The 5fσ level of SN²²⁺ at R = 1.5 bohr

An electron in ℝ³ has H = −½Δ − 16/r_A − 7/r_B in atomic units, with A and B fixed 1.5 apart. In ξ = (r_A+r_B)/1.5 and η = (r_B−r_A)/1.5, 5fσ has axial angular momentum m = 0, one node in ξ and 3 nodes in η. We enclose the 5fσ eigenvalue E.

Bounds are rounded outwards (lower ones down, upper ones up). Gaps and percentages come from the printed numbers, unless stated otherwise.

At R = 0 the level is the 5f state of charge 23, at −529/50. 2sσ, 3pσ, 4dσ and 5fσ never cross, so at large R they end at −32 (n = 2 on A), −128/9 (n = 3 on A), −8 (n = 4 on A) and −49/8 (n = 2 on B), 5fσ with parabolic numbers n₁ = 1, n₂ = 0.

With E = −(8/9)p², 2r_Ar_B(H−E) splits into
X = −∂(ξ²−1)∂ + p²(ξ²−1) − 34.5ξ on ξ > 1 and Y = −∂(1−η²)∂ + p²(1−η²) − 13.5η on |η| < 1.
Let α be X's second eigenvalue, and β Y's fourth. Both grow with p, and they cancel at the p of 5fσ. So any p and λ with α ≥ λ ≥ −β prove E ≥ −(8/9)p², and the reverse inequalities prove the reverse.

For a lower bound take p = 3.81 and λ = −20.8, and put ν = 34.5/2p = 575/127 and x = 7.62(ξ−1). Expand in Laguerre functions, f = e^(−x/2) Σ cₖLₖ(x). X is the diagonal 15.24(k+1/2) − ν(ν−1) − 34.5, plus D†D with D = x d/dx + x/2 − 448/127. D†D is a sum of squares that link neighbouring k. Dropping the squares that reach k ≥ 4 can only lower X + 20.8. It leaves a diagonal tail ≥ 38.9 and this form, exact in the proof and rounded here:
−22.05c₀² − 6.811c₁² + 8.429c₂² + 23.67c₃² + (3.528c₀ + c₁)² + (2.528c₁ + 2c₂)² + (1.528c₂ + 3c₃)².
Gaussian elimination, here and below on the exact form, gives the pivots −9.61 (c₀), 1.87 (c₁), 1.12 (c₂), 13.8 (c₃). Each negative one counts an eigenvalue under λ, and with one negative pivot, α ≥ −20.8.

On series Σ (2l+1)uₗPₗ(η) of Legendre polynomials, Y − 20.8 has the form Σ [(2l+1)(l²+l−34.3)uₗ² + 13.5(l+1)(uₗ−uₗ₊₁)² + 14.5161(l+1)(l+2)(uₗ−uₗ₊₂)²/(2l+3)]. Dropping the squares that reach l ≥ 9 leaves a tail ≥ 55.7 and this symmetric 9×9 band matrix:
l | diagonal | to l+1 | to l+2 | pivot
0 | −11.12 | −13.5 | −9.677 | −11.1
1 | −38.98 | −27 | −17.42 | −22.6
2 | −39.44 | −40.5 | −24.88 | −20.7
3 | −11.92 | −54 | −32.26 | 41.4
4 | 57.27 | −67.5 | −39.59 | 78.0
5 | 180.4 | −81 | −46.90 | 67.5
6 | 369.4 | −94.5 | −54.19 | 125
7 | 574.9 | −108 | – | 284
8 | 803.1 | – | – | 658
With 3 negative pivots, β ≥ 20.8 and E ≥ −(8/9)(3.81)² ≥ −12.91.

For an upper bound keep every square, but set the coefficients with k ≥ 4 or l ≥ 9 to zero, which can only raise α and β. At p = 3.79, λ = −20.9 and ν = 1725/379, X + 20.9 gives
−22.18c₀² − 7.024c₁² + 8.136c₂² + 23.30c₃² + (3.551c₀ + c₁)² + (2.551c₁ + 2c₂)² + (1.551c₂ + 3c₃)² + (0.5515c₃)²,
with pivots −9.57 (c₀), 1.80 (c₁), 0.104 (c₂), −177 (c₃), so α < −20.9. Y − 20.9 gives Σ [(2l+1)(l²+l−34.4)uₗ² + 13.5(l+1)(uₗ−uₗ₊₁)² + 14.3641(l+1)(l+2)(uₗ−uₗ₊₂)²/(2l+3)]:
l | diagonal | to l+1 | to l+2 | pivot
0 | −11.32 | −13.5 | −9.576 | −11.3
1 | −39.46 | −27 | −17.24 | −23.4
2 | −40.30 | −40.5 | −24.62 | −21.8
3 | −13.14 | −54 | −31.92 | 38.1
4 | 55.70 | −67.5 | −39.17 | 71.7
5 | 178.4 | −81 | −46.41 | 50.2
6 | 367.1 | −94.5 | −53.63 | 21.4
7 | 633.7 | −108 | – | −1518
8 | 990.4 | – | – | 1126
With 4 negative pivots, β < 20.9 and E < −12.76.

Keeping N Laguerre and L Legendre terms, and tuning p, gives these bounds on E. The spreads are the distances between the two bounds on α, and on β, at the true p.
N | L | α spread | β spread | lower | upper | gap/(−E) | time
0 | 0 | – | – | −39.7 | none | – | 6 ms
3 | 5 | 0.3 | 6 | −15.3 | −12.0 | 26% | 7 ms
3 | 7 | 0.3 | 0.8 | −13.24 | −12.75 | 3.8% | 8 ms
4 | 9 | 0.0006 | 0.01 | −12.8356 | −12.8285 | 0.055% | 8 ms
4 | 11 | 0.0006 | 7×10⁻⁵ | −12.82941 | −12.82909 | 0.0025% | 9 ms
5 | 13 | 7×10⁻⁷ | 1×10⁻⁷ | −12.82917873 | −12.82917835 | 3.0×10⁻⁶% | 10 ms
The first row, with no squares, solves 6p + 17.25/p − 297.5625/p² = 36. With long cuts but one whole group of squares omitted, the bound is −21.2 without 13.5(1−η) (65% too low), −18.0 without p²(1−η²) (40% too low) and −15.4 without D†D (20% too low).

Uncertified, the eigenfunctions of X and Y for 5fσ have ⟨ξ⟩ = 1.480, ⟨ξ²⟩ = 2.364, ⟨η⟩ = −0.099 and ⟨η²⟩ = 0.443. So ⟨1/r_A⟩ = (4/3)(1.480 − 0.099)/(2.364 − 0.443) = 0.959, ⟨1/r_B⟩ = (4/3)(1.480 + 0.099)/(2.364 − 0.443) = 1.10. Their unrounded values give ⟨−½Δ⟩ = 10.2 and, by the virial theorem, dE/dR = 1.8.

Changing the number of ξ nodes from 1, cuts that reach a gap of 0.01% before rounding give:
level | ξ, η nodes | p | N | L | E
4fσ | 0, 3 | 4.9 | 3 | 11 | [−21.745, −21.743]
5fσ | 1, 3 | 3.8 | 4 | 10 | [−12.830, −12.829]
6fσ | 2, 3 | 3.1 | 6 | 10 | [−8.3392, −8.3391]
7fσ | 3, 3 | 2.6 | 7 | 9 | [−5.9010, −5.9006]
8fσ | 4, 3 | 2.2 | 8 | 9 | [−4.4210, −4.4208]
Written as −529/(2(n−δ)²), their midpoints have the quantum defects δ ≈ 0.512, 0.459, 0.368, 0.305 and 0.265.